Matching powers in a factorization for a four-term power-law potential in three dimensions

(a) A particle in three dimensions has H = −∇² + V with V = r²/4 + 3r/2 − 27/(2r) + 15/(4r²) (ħ²/2m = 1). E₀ is its lowest energy with angular momentum ℓ = 3. Choose the factorization so as to cancel as much of V as possible. Does it give E₀ exactly?
(b) As in (a), with V = 4r² + 6r − 27/(2r) + 15/(4r²).

Bounds are rounded outwards (lower ones down, upper ones up). Percentages come from the rounded numbers as printed.

(a) Writing ψ = r³Yf(r), with Y a spherical harmonic, makes f a radial function in 9 dimensions, with ∇²f = f″ + 8f′/r and weight r⁸.

For real W(r), integrating ‖f′ + Wf‖² by parts gives H = A†A + U, with A = d/dr + W and U = V + div W − W², where div W = W′ + 8W/r (it is enough to treat f that vanish near r = 0). As A†A ≥ 0, E₀ ≥ inf U, and a number lies under U if the difference can be written with no negative term. Take W = ar + b + k/r, and cancel the coefficients in U of
  r²: 1/4 − a² = 0, take a = 1/2
  r: 3/2 − 2ab = 3/2 − b = 0, so b = 3/2
  1/r²: −k² + 7k + 15/4 = 0, take k = −1/2

With W = r/2 + 3/2 − 1/(2r),
  div W = 9/2 + 12/r − 7/(2r²) and W² = r²/4 + 3r/2 + 7/4 − 3/(2r) + 1/(4r²)
  U = 11/4
is constant. A annihilates χ = exp(−∫W), and χ = √r·e^(−r²/4 − 3r/2) has finite energy. So E₀ = 11/4 exactly.

For comparison: take f = φ = r³ e^(−4r), so that f′/φ = 3/r − 4. Averaging over the normalized φ², ⟨rⁿ⁺¹⟩/⟨rⁿ⟩ = (n + 15)/8, so ⟨1/r²⟩ = 32/91, ⟨1/r⟩ = 4/7, ⟨r⟩ = 15/8 and ⟨r²⟩ = 15/4. Then
  kinetic = ⟨16 − 24/r + 9/r²⟩ = 16 − 96/7 + 288/91 = 496/91
  potential = ⟨r²/4 + 3r/2 − 27/(2r) + 15/(4r²)⟩ = 15/16 + 45/16 − 54/7 + 120/91 = −963/364
and E₀ ≤ 496/91 − 963/364 = 1021/364 < 2.805. That is too high by 0.39% of the height above the bottom of the well (14.0).

(b) Take W = ar + b + k/r, and cancel the coefficients in U of
  r²: 4 − a² = 0, take a = 2
  r: 6 − 2ab = 6 − 4b = 0, so b = 3/2
  1/r²: −k² + 7k + 15/4 = 0, take k = −1/2

With W = 2r + 3/2 − 1/(2r),
  div W = 18 + 12/r − 7/(2r²) and W² = 4r² + 6r + 1/4 − 3/(2r) + 1/(4r²)
  U = 71/4
is constant. A annihilates χ = exp(−∫W), and χ = √r·e^(−r² − 3r/2) has finite energy. So E₀ = 71/4 exactly.

For comparison: the state f = √r·e^(−a²r²/2) has ⟨rⁿ⁺²⟩/⟨rⁿ⟩ = (n + 10)/(2a²) and ⟨r⟩ = 315√π/(256a), and kinetic energy 65a²/16. So ⟨H⟩ = 65a²/16 + 20/a² + 945√π/(128a) − 945√π·a/256 + 15a²/16, which has a minimum near a = 1.78, and a = 7/4 gives E₀ ≤ 3185/256 + 320/49 + 135√π/32 − 6615√π/1024 + 735/256 < 17.871. That is too high by 0.47% of the height above the bottom of the well (25.8).